Completing the square for a cosine potential between two walls

(a) A particle on 0 < θ < π, with ψ = 0 at both ends, has H = −d²/dθ² + V with V = cos θ (ħ²/2m = 1). E₀ is its lowest energy. Bound E₀ from below by factorizing H, and from above by a trial state.
(b) As in (a), with V = 2 cos θ.
(c) As in (a), with V = 10 cos θ.

Bounds are rounded outwards (lower ones down, upper ones up). Gaps, and the percentages by which bounds miss, come from the rounded numbers as printed.

(a) Writing ψ = f(θ) sin θ turns H into −∇² + V on f, where ∇²f = f″ + 2f′ cot θ, with weight sin²θ, and V gains the constant 1. With c = cos θ ∈ [−1, 1] and the constant 1 included, V = c + 1.

For real W(θ), integrating ‖f′ + Wf‖² by parts gives H = A†A + U, with A = d/dθ + W and U = V + div W − W², where div W = W′ + 2W cot θ. As A†A ≥ 0, E₀ ≥ inf U, and a number lies under U if the difference can be written with no negative term.

With W = a sin θ, U = a²c² + (3a + 1)c + 1 − a², and inf U is largest near a = −0.319. For W = −(5/16) sin θ,
  div W = −15c/16 and W² = 25/256 − 25c²/256
  U = 25c²/256 + c/16 + 231/256
  U − 685/768 = 25c²/256 + c/16 + 1/96 = (25/256)(c + 8/25)² + 1/2400 ≥ 0
so E₀ ≥ 685/768 > 0.8919.

Upper bound. The mean energy of any trial state is at least E₀. Take f = 1 − c/3, so that f′ = (1/3) sin θ. Averaging over the normalized measure, ⟨cⁿ⁺²⟩/⟨cⁿ⟩ = (n + 1)/(n + 4) and odd moments vanish, so ⟨c²⟩ = 1/4. Then
  norm = ⟨c²/9 − 2c/3 + 1⟩ = 1/36 + 1 = 37/36
  kinetic = ⟨−c²/9 + 1/9⟩ = −1/36 + 1/9 = 1/12
  potential = ⟨c³/9 − 5c²/9 + c/3 + 1⟩ = −5/36 + 1 = 31/36
and E₀ ≤ (1/12 + 31/36)/(37/36) = 34/37 < 0.9190.

So 0.8919 ≤ E₀ ≤ 0.9190, a gap of 1.4% of the zero-point energy (1.92). Numerically (uncertified) E₀ ≈ 0.91806. On the same scale the lower bound misses it by 1.4%, and the upper by 0.049%. In the numerical state, ⟨A†A⟩ makes up 1% of E₀ − 685/768 and ⟨U − 685/768⟩ the other 99%.

(b) With c = cos θ ∈ [−1, 1] and the constant 1 included, V = 2c + 1.

With W = a sin θ, U = a²c² + (3a + 2)c + 1 − a², and inf U is largest near a = −0.587. For W = −(3/5) sin θ,
  div W = −9c/5 and W² = 9/25 − 9c²/25
  U = 9c²/25 + c/5 + 16/25
  U − 551/900 = 9c²/25 + c/5 + 1/36 = (9/25)(c + 5/18)² ≥ 0
so E₀ ≥ 551/900 > 0.61222.

Upper bound. Take f = 1 − 2c/3, so that f′ = (2/3) sin θ. Averaging over the normalized measure, ⟨cⁿ⁺²⟩/⟨cⁿ⟩ = (n + 1)/(n + 4) and odd moments vanish, so ⟨c²⟩ = 1/4. Then
  norm = ⟨4c²/9 − 4c/3 + 1⟩ = 1/9 + 1 = 10/9
  kinetic = ⟨−4c²/9 + 4/9⟩ = −1/9 + 4/9 = 1/3
  potential = ⟨8c³/9 − 20c²/9 + 2c/3 + 1⟩ = −5/9 + 1 = 4/9
and E₀ ≤ (1/3 + 4/9)/(10/9) = 7/10 = 0.7.

A more flexible state does better. Take f = 1 − 2c/3 + c²/6, so that f′ = (2/3 − c/3) sin θ. With ⟨c⁴⟩ = 1/8 as well,
  norm = ⟨c⁴/36 − 2c³/9 + 7c²/9 − 4c/3 + 1⟩ = 1/288 + 7/36 + 1 = 115/96
  kinetic = ⟨−c⁴/9 + 4c³/9 − c²/3 − 4c/9 + 4/9⟩ = −1/72 − 1/12 + 4/9 = 25/72
  potential = ⟨c⁵/18 − 5c⁴/12 + 4c³/3 − 17c²/9 + 2c/3 + 1⟩ = −5/96 − 17/36 + 1 = 137/288
and E₀ ≤ (25/72 + 137/288)/(115/96) = 79/115 < 0.68696.

So 0.61222 ≤ E₀ ≤ 0.68696, a gap of 2.8% of the zero-point energy (2.69). Numerically (uncertified) E₀ ≈ 0.686720. On the same scale the lower bound misses it by 2.8%, and the upper bounds 0.70000 and 0.68696 by 0.49% and 0.0089%. In the numerical state, ⟨A†A⟩ makes up 2% of E₀ − 551/900 and ⟨U − 551/900⟩ the other 98%.

(c) With c = cos θ ∈ [−1, 1] and the constant 1 included, V = 10c + 1.

With W = a sin θ, U = a²c² + (3a + 10)c + 1 − a², and inf U is largest near a = −1.83. For W = −(9/5) sin θ,
  div W = −27c/5 and W² = 81/25 − 81c²/25
  U = 81c²/25 + 23c/5 − 56/25
  U + 31/8 = 81c²/25 + 23c/5 + 327/200 = (81/25)(c + 115/162)² + 37/16200 ≥ 0
so E₀ ≥ −31/8 = −3.875.

With W = (bc + a) sin θ, U = b²c⁴ + 2abc³ + (a² − b² + 4b)c² + (−2ab + 3a + 10)c − a² − b + 1, and inf U is largest near a = −2.17 and b = −0.394. For W = (−2c/5 − 109/50) sin θ,
  div W = −8c²/5 − 327c/50 + 2/5 and W² = −4c⁴/25 − 218c³/125 − 11481c²/2500 + 218c/125 + 11881/2500
  U = 4c⁴/25 + 218c³/125 + 7481c²/2500 + 429c/250 − 8381/2500
  U + 147/40 = (c + 9/20)²[(c + 1)(4c/25 + 36/25) + 11/250] + (9/250)(c + 47/60)² ≥ 0
so E₀ ≥ −147/40 = −3.675.

Upper bound. Take f = 1 − 2c, so that f′ = 2 sin θ. Averaging over the normalized measure, ⟨cⁿ⁺²⟩/⟨cⁿ⟩ = (n + 1)/(n + 4) and odd moments vanish, so ⟨c²⟩ = 1/4. Then
  norm = ⟨4c² − 4c + 1⟩ = 1 + 1 = 2
  kinetic = ⟨−4c² + 4⟩ = −1 + 4 = 3
  potential = ⟨40c³ − 36c² + 6c + 1⟩ = −9 + 1 = −8
and E₀ ≤ (3 − 8)/2 = −5/2 = −2.5.

A more flexible state does better. Take f = 1 − 3c + 2c², so that f′ = (3 − 4c) sin θ. With ⟨c⁴⟩ = 1/8 as well,
  norm = ⟨4c⁴ − 12c³ + 13c² − 6c + 1⟩ = 1/2 + 13/4 + 1 = 19/4
  kinetic = ⟨−16c⁴ + 24c³ + 7c² − 24c + 9⟩ = −2 + 7/4 + 9 = 35/4
  potential = ⟨40c⁵ − 116c⁴ + 118c³ − 47c² + 4c + 1⟩ = −29/2 − 47/4 + 1 = −101/4
and E₀ ≤ (35/4 − 101/4)/(19/4) = −66/19 < −3.473.

So −3.675 ≤ E₀ ≤ −3.473, a gap of 3.2% of the zero-point energy (6.38). Numerically (uncertified) E₀ ≈ −3.6228. On the same scale the lower bounds −3.875 and −3.675 miss it by 4.0% and 0.82%, and the upper bounds −2.500 and −3.473 by 18% and 2.3%. In the numerical state, and for the last W, ⟨A†A⟩ makes up 5% of E₀ + 147/40 and ⟨U + 147/40⟩ the other 95%.